A band-filling lower bound for the Hubbard model on the hyperkagome lattice at n = 1/4

Spin-½ electrons move on an infinite three-dimensional lattice with sites A, B, C, D, E and F in each cell. Each cell's bonds, with the far end's cell offset in brackets, are A–B, A–C, A–D, B–C, B–E, C–F, D–B(1,0,0), D–E(1,0,0), E–C(0,1,0), E–F(0,1,0), F–A(0,0,1), F–D(0,0,1). Each site has four bonds.

  H = −Σ_bonds t T_ij + Σ_sites U d_i,

with T_ij = Σ_σ (c†_iσ c_jσ + h.c.), n_i = n_i↑ + n_i↓ and d_i = n_i↑ n_i↓. Here t = 1 and U = 3. There are n = 1/4 electrons per site, or 3/2 per cell, and e is the ground-state energy per site. How well does Pauli's principle for the Hubbard operators bound e?

Bounds are rounded outwards (lower ones down, upper ones up). Gaps come from the printed numbers.

All sites are equivalent, so a ground state averaged over lattice symmetries and spin rotations has ⟨n_iσ⟩ = 1/8. Split c_σ into ξ_σ = c_σ(1 − n_−σ) and η_σ = c_σ n_−σ. Their mean anticommutators are 7/8 and 1/8, with no cross term. On a site Σ_σ η†η = 2d and ξ†η = 0, so for any μ and λ, H − μN is a quadratic form in (ξ, η). Each level ε of the hopping matrix gives it the block [[ε − μ, ε − λ], [ε − λ, ε − μ + 1.5]]. Since 0 ≤ A†A ≤ {A, A†} for any sum A of these operators, the matching block of occupations lies between 0 and diag(7/8, 1/8). Its least energy f is the sum of the negative eigenvalues of that diagonal matrix times the form's block. They solve E² − τE + D = 0, with τ the product's trace and D its determinant. With both spins,
  e ≥ 0.25μ + 2 avg f(ε),
where avg is the mean over the levels.

At wave vector k the levels solve ε⁶ − 12ε⁴ + (8 + 2 cos k₁ + 2 cos k₂ + 2 cos k₃ + 2 cos(k₁ + k₂ + k₃))ε³ + (30 − 6 cos k₁ − 6 cos k₂ − 6 cos k₃ − 2 cos(k₁ + k₂) − 2 cos(k₁ + k₃) − 2 cos(k₂ + k₃) − 6 cos(k₁ + k₂ + k₃))ε² − (24 − 8 cos(k₁ + k₂) − 8 cos(k₁ + k₃) − 8 cos(k₂ + k₃))ε − 8 + 8 cos k₁ + 8 cos k₂ + 8 cos k₃ − 8 cos(k₁ + k₂) − 8 cos(k₁ + k₃) − 8 cos(k₂ + k₃) + 8 cos(k₁ + k₂ + k₃) = 0. Let w sum the products of t over the walks of j steps from A to each site. By j:
    1: 1 on F(0,0,−1), B, C, D. Σw² = 4.
    2: 4 on A; 1 on D(−1,0,0), E(0,−1,−1), E(0,−1,0), C(0,0,−1), F(0,0,−1), B, C, D, E, F, B(1,0,0), E(1,0,0). Σw² = 28.
    3: 7 on 4 sites; 4 on A; 2 on 8 sites; 1 on 16 sites. Σw² = 260.
    4: 28 on A; 15 on 4 sites; 11 on 8 sites; 3 on 16 sites; 1 on 32 sites. Σw² = 2828.
    5: 65 on 4 sites; 60 on A; 32 on 8 sites; 16 on 16 sites; 4 on 32 sites; 2 on 10 sites; 1 on 44 sites. Σw² = 33384.
    6: 260 on A; 189 on 4 sites; 129 on 8 sites; 56 on 16 sites; 24 on 4 sites; 23 on 12 sites; 22 on 16 sites; 11 on 8 sites; 10 on A(−1,0,−1), A(1,0,1); 6 on 24 sites; 5 on 20 sites; 2 on 6 sites; 1 on 64 sites. Σw² = 412804.
The moment M_j = avg ε^j is (−1)^j w at the start, and M_2j = Σw². These and longer walks give M_1 = 0, M_2 = 4, M_3 = −4, M_4 = 28, M_5 = −60, M_6 = 260, M_7 = −756 and M_8 = 2828.

A site's |t| add up to 4, so x = ε/4 lies in [−1, 1], and any polynomial p(x) ≤ f there gives a bound. It suffices that p ≤ 0, p ≤ τ and p² − τp + D ≥ 0, which exact root isolation confirms. The mean of x^j is M_j/4^j.
  μ = −4, λ = −4: τ = ε + 4.1875, D = (21/128)ε + 0.65625, p = −0.001, and −1 + 2(−0.001) gives e ≥ −1.0020.
  μ = −2.7, λ = −3.3: τ = ε + 2.8875, D = (21/640)ε + 63/1280, p = −1.365x⁴ + 0.312x³ + 0.382x² − 0.046x − 0.03, and −0.675 + 2(−0.03 + 0.382 × 0.25 + 0.312 × (−0.0625) − 1.365 × 0.109375) gives e ≥ −0.8816.
  μ = −3, λ = −3.4: τ = ε + 3.1875, D = (49/640)ε + 679/3200, p = −1.859x⁶ + 0.185x⁵ + 0.878x⁴ − 0.094x³ − 0.102x² + 0.012x − 0.001, and −0.75 + 2(−0.001 − 0.102 × 0.25 − 0.094 × (−0.0625) + 0.878 × 0.109375 + 0.185 × (−15/256) − 1.859 × 65/1024) gives e ≥ −0.8569.
For the last, with each entry rounded from its exact value:
ε | τ | D | roots | f | p
−4 | −0.813 | −0.094 | −0.915, 0.103 | −0.915 | −1.187
−3 | 0.188 | −0.018 | −0.068, 0.256 | −0.068 | −0.125
−2 | 1.188 | 0.059 | 0.052, 1.135 | 0 | −0.001
−1 | 2.188 | 0.136 | 0.064, 2.124 | 0 | −0.006
0 | 3.188 | 0.212 | 0.068, 3.119 | 0 | −0.001
1 | 4.188 | 0.289 | 0.070, 4.117 | 0 | −0.003
2 | 5.188 | 0.365 | 0.071, 5.116 | 0 | −0.001
3 | 6.188 | 0.442 | 0.072, 6.115 | 0 | −0.098
4 | 7.188 | 0.518 | 0.073, 7.115 | 0 | −0.981

Upper bounds come from trial states. Uncorrelated sites, filled at random so as to minimize just the on-site terms, have energy 0. A Hartree–Fock state with no appreciable local spins and about equal densities on all sites gives e ≤ −0.7954. Separate rods holding 19/24 of the bonds, in matrix-product states of bond dimension 50, give e ≤ −0.7262. A gap is the distance from a lower bound to −0.7954, relative to the energy 0.7954 gained over the uncorrelated sites.

Higher degrees use longer walks:
highest degree allowed | μ | λ | lower bound | gap | seconds
2 | −4 | −4 | −1.0020 | 26% | 0.3
4 | −2.7 | −3.3 | −0.8816 | 11% | 0.2
6 | −3 | −3.4 | −0.8569 | 7.7% | 0.3
8 | −2.82 | −3.37 | −0.8519 | 7.1% | 0.3
12 | −2.88 | −3.34 | −0.8442 | 6.1% | 0.4
16 | −2.93 | −3.31 | −0.8425 | 5.9% | 0.7
24 | −2.97 | −3.28 | −0.8406 | 5.7% | 1

Bounding the two parts of H separately gives −0.8502 for the free band (at degree 24) and 0 for the on-site term, a gap of 6.9%. With λ = μ, so that no multiple of ξ†η = 0 is added to H − μ Σ c†c, degree 24 gives −0.8466 in place of −0.8406.

Anderson's bound instead spreads one cell of H − μN over equivalent terms of an operator h on the sites A000 D000 B100 E100 C110 F110, numbered from 1, and takes its lowest level over all particle numbers. Sites are named by position, so B100 is site B of cell (1,0,0). The best weights, at μ = −3.61, round to
  h = −1.86 T_12 − 1.01 T_23 − 3.19 T_24 − 1.69 T_34 − 4.18(T_45 + T_46)/2 − 0.07 T_56 + 1.17 d_1 + 4.54 d_2 + 2.1 d_3 + 7.07 d_4 + 3.12(d_5 + d_6)/2 + 1.64 n_1 + 5.53 n_2 + 2.38 n_3 + 8.32 n_4 + 3.79(n_5 + n_6)/2.
With 0, 1, 2, … electrons the lowest levels are about 0.00, −0.396, −0.399, 0.92, 2.69, 5.17, 7.90, 11.33, 15.06, 21.80, 29.88, 43.79, 61.32. The proved minimum gives e ≥ [−0.3989 − 3.61 × 1.5]/6 ≥ −0.9690. A separate certificate, not shown, has less rounded coefficients, and its own minimum over all particle numbers gives −0.9687.
Below, U varies, and new upper bounds are from mean-field states.
U | separate parts | degree 24 | cluster | upper bound
0.75 | −0.8502 | −0.8435 | −0.9904 | −0.8305
1.5 | −0.8502 | −0.8414 | −0.9821 | −0.8188
3 | −0.8502 | −0.8406 | −0.9687 | −0.7954
6 | −0.8502 | −0.8400 | −0.9506 | −0.7524
12 | −0.8502 | −0.8394 | −0.9311 | −0.7167
The cluster never beats the degree-24 bound here.

Result: −0.8406 ≤ e ≤ −0.7954, a gap of 5.7%. The lower bound comes from band filling at degree 24, by a separate certificate that is not shown.